Pairing of 39 active electrons in shells of a spherical metal cluster: quasi-spin bounds

Above six frozen levels, the model keeps six levels (1g, 2d, 1h, 3s, 2f, 1i) at ε = 0, 1.6, 2.1, 2.2, 4.2, 4.4 (in model units), with room for 9, 5, 11, 1, 7, 13 time-reversed pairs. Of the 39 electrons, one in 2f stays unpaired (seniority 1), and its fixed energy 4.2 is left out. With p_j pairs in level j, and S₊ = Σ S_j₊ creating a pair in any state,
H = 3.2 p₂ + 4.2 p₃ + 4.4 p₄ + 8.4 p₅ + 8.8 p₆ − G S₊S₋, G = 0.25.
Bound the lowest energy E in this sector.

Bounds are rounded outwards (lower ones down, upper ones up), and the terms that go into them to the safe side. Gaps come from the printed numbers, unless stated otherwise.

Blocking leaves Ω = 9, 5, 11, 1, 6, 13 places for 19 pairs. The levels are quasi-spins 9/2, 5/2, 11/2, 1/2, 3, 13/2, with S_j₊S_j₋ = p_j(Ω_j − p_j + 1). The Fermi sea p = (9, 5, 5, 0, 0, 0) gives E ≤ 37 − 0.25·(9·1 + 5·1 + 5·7) = 24.75. The total quasi-spin is ≤ 45/2, so its Casimir gives S₊S₋ ≤ 19·27 = 513 and E ≥ 37 − 0.25·513 = −91.25. The state φ that attains 513 fills each level to 19/45, and has energy (19/45)·231.4 − 128.25 ≤ −30.5.

Schur complement. The state φ draws 19 of 45 places without replacement, so its energy variance is (19·26/44)·[1694.68/45 − (231.4/45)²] ≤ 125.94. Orthogonal to φ the quasi-spin is ≤ 43/2, so S₊S₋ ≤ 18·26 and H ≥ 37 − 0.25·468 = −80. With φ's energy rounded down, the lower root of (−30.55 − E)(−80 − E) = 125.94 gives E ≥ −82.5.

Pair vibrations (RPA). Close the lowest four levels, with 26 pairs and energy 66.6. Let b = S_j₋/√Ω_j above and S_j₊/√Ω_j below. Then b†b is at most the number of excitations and [b, b†] ≤ 1, so Bogoliubov's sum of squares for true bosons, if stable, still bounds H from below. Give the bosons the coupling 0.053, and bound the other 0.197 of G by the Casimir. The modes solve
9/z + 5/(z − 3.2) + 11/(z − 4.2) + 1/(z − 4.4) + 6/(8.4 − z) + 13/(8.8 − z) = 1/0.053.
At z = 5.56 the left side is at most 1.62 + 2.12 + 8.09 + 0.87 + 2.12 + 4.02 < 1/0.053, so this chemical potential is stable, and the roots below that are ≤ 0.42, 3.39, 4.39 and 5.56. Their shifts from the closed levels give the zero-point energy, and the seven missing pairs count at the chemical potential, so E ≥ 66.6 − 7·5.56 − (0.42 − 0) − (3.39 − 3.2) − (4.39 − 4.2) − (5.56 − 4.4) − 0.197·513 ≥ −75.4.

Barta. No off-diagonal element of H is positive, so E is at least the least local energy Hψ/ψ of any ψ > 0. With the amplitude Π x_j^p_j on each placement of the 19 pairs, Hψ/ψ = Σ 2ε_j p_j − G[19 + (Σ p_j/x_j)(Σ (Ω_j − p_j) x_j)]. For x = 1, 0.726, 0.65, 0.636, 0.472, 0.467, the five lowest of the 7,252 fillings p and the highest are
(2, 5, 11, 1, 0, 0): 66.6 − 0.25·(19 + 27.39·15.903) ≥ −47.1
(9, 0, 9, 1, 0, 0): 42.2 − 0.25·(19 + 24.419·13.833) ≥ −47.0
(9, 0, 10, 0, 0, 0): 42 − 0.25·(19 + 24.385·13.819) ≥ −47.0
(0, 1, 11, 1, 6, 0): 104.2 − 0.25·(19 + 32.585·17.975) ≥ −47.0
(9, 1, 8, 1, 0, 0): 41.2 − 0.25·(19 + 24.26·13.757) ≥ −47.0
(8, 0, 0, 0, 0, 11): 96.8 − 0.25·(19 + 31.56·16.182) ≥ −35.7
So E ≥ −47.1.

Two-level pieces. Write H as a sum of five pieces, each with one step of the spectrum and a share of G, so that E is at least the sum of their minima. With q pairs above level k, a piece is tridiagonal in q, for two quasi-spins that Perron–Frobenius makes maximal.
k | piece | quasi-spins | q | lowest ≥
1 | 3.2 q − 0.08 S₊S₋ | 9/2, 18 | 10 to 19 | 2.44
2 | 1 q − 0.03 S₊S₋ | 7, 31/2 | 5 to 19 | −4.13
3 | 0.2 q − 0.0075 S₊S₋ | 25/2, 10 | 0 to 19 | −2.49
4 | 4 q − 0.1225 S₊S₋ | 13, 19/2 | 0 to 19 | −38.49
5 | 0.4 q − 0.01 S₊S₋ | 16, 13/2 | 0 to 13 | −3.68
Summing all five, E ≥ −46.35.

The projected BCS state (S₁₊ + 0.74 S₂₊ + 0.68 S₃₊ + 0.66 S₄₊ + 0.46 S₅₊ + 0.45 S₆₊)¹⁹|blocked⟩/19! has a squared norm of about 316823, the t¹⁹ coefficient of (1 + t)⁹ (1 + 0.5476 t)⁵ (1 + 0.4624 t)¹¹ (1 + 0.4356 t) (1 + 0.2116 t)⁶ (1 + 0.2025 t)¹³. It has ⟨p⟩ ≈ 5.87, 2.51, 5.05, 0.444, 1.66, 3.47 and, from unrounded values, Σ 2ε_j⟨p_j⟩ ≤ 75.6783 and ⟨S₊S₋⟩ ≥ 469.4493, so E ≤ 75.6783 − 0.25·469.4493 ≤ −41.684. Barta's least and greatest local energies Hψ/ψ for a converged ψ > 0 (7,252 components, 0.2 s) give −41.692 ≤ E ≤ −41.691, with ⟨p⟩ ≈ 5.87, 2.53, 5.03, 0.447, 1.68, 3.46. That upper bound is a gain of 66.441 on the sea, of which this projected state misses 0.011%.

The column G = 0.25 gives the gap from each lower bound above to −41.691, as a share of that gain. The other two use their own gains, and retuned, unrounded bounds.
method | G = 0.0625 | G = 0.25 | G = 1 | time
Casimir | 649% | 75% | 14% | <1 ms
Schur | 630% | 61% | 4.6% | <1 ms
bosons | 235% | 51% | 10% | 0.1 s
Barta | 109% | 8.1% | 0.39% | 0.1 s
two-level pieces | 145% | 7.0% | 0.30% | 0.1 s